Weighted Anderson clusters for the spin-½ Heisenberg four-leg ladder

Each cell n ∈ ℤ has spins aₙ, bₙ, cₙ and dₙ of length ½ (ħ = 1), and

H = Σₙ [−aₙ·aₙ₊₁ − bₙ·bₙ₊₁ − cₙ·cₙ₊₁ − dₙ·dₙ₊₁ + 2 (aₙ·bₙ + bₙ·cₙ + cₙ·dₙ)].

Bound the ground-state energy per cell, e, by sharing each coupling among its copies in a finite cluster, equally and then optimally.

Gaps and percentage ranges come from the printed, rounded bounds, and the ranges are rounded outwards (lower ends down, upper ends up).

If the translates of K add up to H, then e is at least K's lowest level. All bounds are verified and rounded outwards. On the consecutive sites b₁, c₁, d₁, a₂, b₂, c₂, d₂, a₃ (written b₁…a₃), equal shares give

K = −a₂·a₃ − b₁·b₂ − c₁·c₂ − d₁·d₂ + 2 a₂·b₂ + b₁·c₁ + b₂·c₂ + c₁·d₁ + c₂·d₂.

The sectors of K begin at −3.8184 for total spin 0 (14 multiplets), −3.715 for 1 (28), −2.929 for 2 (20), −1.562 for 3 (7) and 0.5 for 4 (1). So e ≥ −3.819.

The lowest multiplet has ⟨b₁·c₁⟩ = −0.46 and ⟨b₂·c₂⟩ = −0.22; ⟨c₁·d₁⟩ = −0.50 and ⟨c₂·d₂⟩ = −0.60. To first order, moving part of a positive coupling to a copy with a higher mean raises the level, though the joint optimum need not follow this for every copy. Optimizing and rounding gives

K = −a₂·a₃ − b₁·b₂ − c₁·c₂ − d₁·d₂ + 2 a₂·b₂ + 0.25 b₁·c₁ + 1.75 b₂·c₂ + 0.5 c₁·d₁ + 1.5 c₂·d₂.

The sectors of K begin at −3.750 for total spin 0, −3.630 for 1, −3.064 for 2, −2.120 for 3 and 0.5 for 4. So e ≥ −3.750.

Matrix-product states of bond dimension χ give e ≤ −3.351 (χ = 2), −3.441 (χ = 4), −3.547 (χ = 8), −3.560 (χ = 16) and −3.561 (χ = 32 to 48). For 10 of the 24 clusters tried, picked by their results, the table has the lower bound with equal shares, that level's total spin, and the bound with optimized shares. A gap is the distance to −3.561 as a fraction of |e| ≈ 3.561.

cluster | spins | states | equal shares | total spin | gap | optimized | gap | time
a₁…d₂ | 8 | 256 | −3.735 | 0 | 4.9% | −3.735 | 4.9% | 0.02 s
a₁…a₃ | 9 | 512 | −3.688 | ½ | 3.6% | −3.677 | 3.3% | 0.1 s
a₁…b₃ | 10 | 1024 | −3.746 | 0 | 5.2% | −3.673 | 3.1% | 0.2 s
b₁…c₃ | 10 | 1024 | −3.754 | 0 | 5.4% | −3.688 | 3.6% | 0.2 s
c₁…d₃ | 10 | 1024 | −3.746 | 0 | 5.2% | −3.673 | 3.1% | 0.2 s
d₁…a₄ | 10 | 1024 | −3.664 | 0 | 2.9% | −3.657 | 2.7% | 0.1 s
a₁…c₃ | 11 | 2048 | −3.706 | ½ | 4.1% | −3.633 | 2.0% | 0.3 s
a₁…d₃ | 12 | 4096 | −3.662 | 0 | 2.8% | −3.627 | 1.9% | 1 s
a₁…a₄ | 13 | 8192 | −3.636 | ½ | 2.1% | −3.609 | 1.3% | 1 s
d₁…a₅ | 14 | 16384 | −3.621 | 0 | 1.7% | −3.605 | 1.2% | 4 s

So −3.605 ≤ e ≤ −3.561. The lower bound comes from the row d₁…a₅, whose shares are listed below. On a₁…c₃ optimizing gains 0.073. With the rest kept equal, reweighting aₙ·aₙ₊₁, bₙ·bₙ₊₁ and cₙ·cₙ₊₁ alone recovers 3% of the unrounded gain; aₙ·bₙ, bₙ·cₙ and cₙ·dₙ alone, 96% (separate gains need not add up).

On d₁…a₅, the rounded shares below, listed from left to right, prove e ≥ −3.605. At the optimum, some state of the lowest level gives all copies of a term one mean. The means are uncertified.

term | copies' means at equal shares | new shares | common mean at the optimum | trial state
aₙ·aₙ₊₁ | 0.17, 0.17, 0.17 | −0.33, −0.42, −0.25 | 0.169 | 0.150
bₙ·bₙ₊₁ | 0.16, 0.16 | −0.44, −0.56 | 0.156 | 0.135
cₙ·cₙ₊₁ | 0.16, 0.16 | −0.56, −0.44 | 0.156 | 0.135
dₙ·dₙ₊₁ | 0.17, 0.17, 0.17 | −0.25, −0.42, −0.33 | 0.169 | 0.150
aₙ·bₙ | −0.62, −0.58, −0.59 | 0.29, 1.17, 0.54 | −0.591 | −0.605
bₙ·cₙ | −0.29, −0.29, −0.29 | 0.4, 1.2, 0.4 | −0.296 | −0.285
cₙ·dₙ | −0.59, −0.58, −0.62 | 0.54, 1.17, 0.29 | −0.591 | −0.605

The classical energy is −2.5, so fluctuations deepen it by 42.4 to 44.2%. Linear spin-wave theory gives −3.2496, above [−3.605, −3.561].

With coupling J on aₙ·bₙ, bₙ·cₙ and cₙ·dₙ, the cluster b₁…a₃ has these rounded best shares. The upper bounds use χ ≤ 16.

J | equal-share bound | shares of bₙ·cₙ | cₙ·dₙ | e ≥ | e ≤
0.5 | −1.630 | 0.1, 0.4 | 0.15, 0.35 | −1.624 | −1.507
1 | −2.326 | 0.1, 0.9 | 0.3, 0.7 | −2.305 | −2.128
3 | −5.378 | 0.25, 2.75 | 0.5, 2.5 | −5.260 | −5.088
4 | −6.971 | 0.25, 3.75 | 0.75, 3.25 | −6.806 | −6.653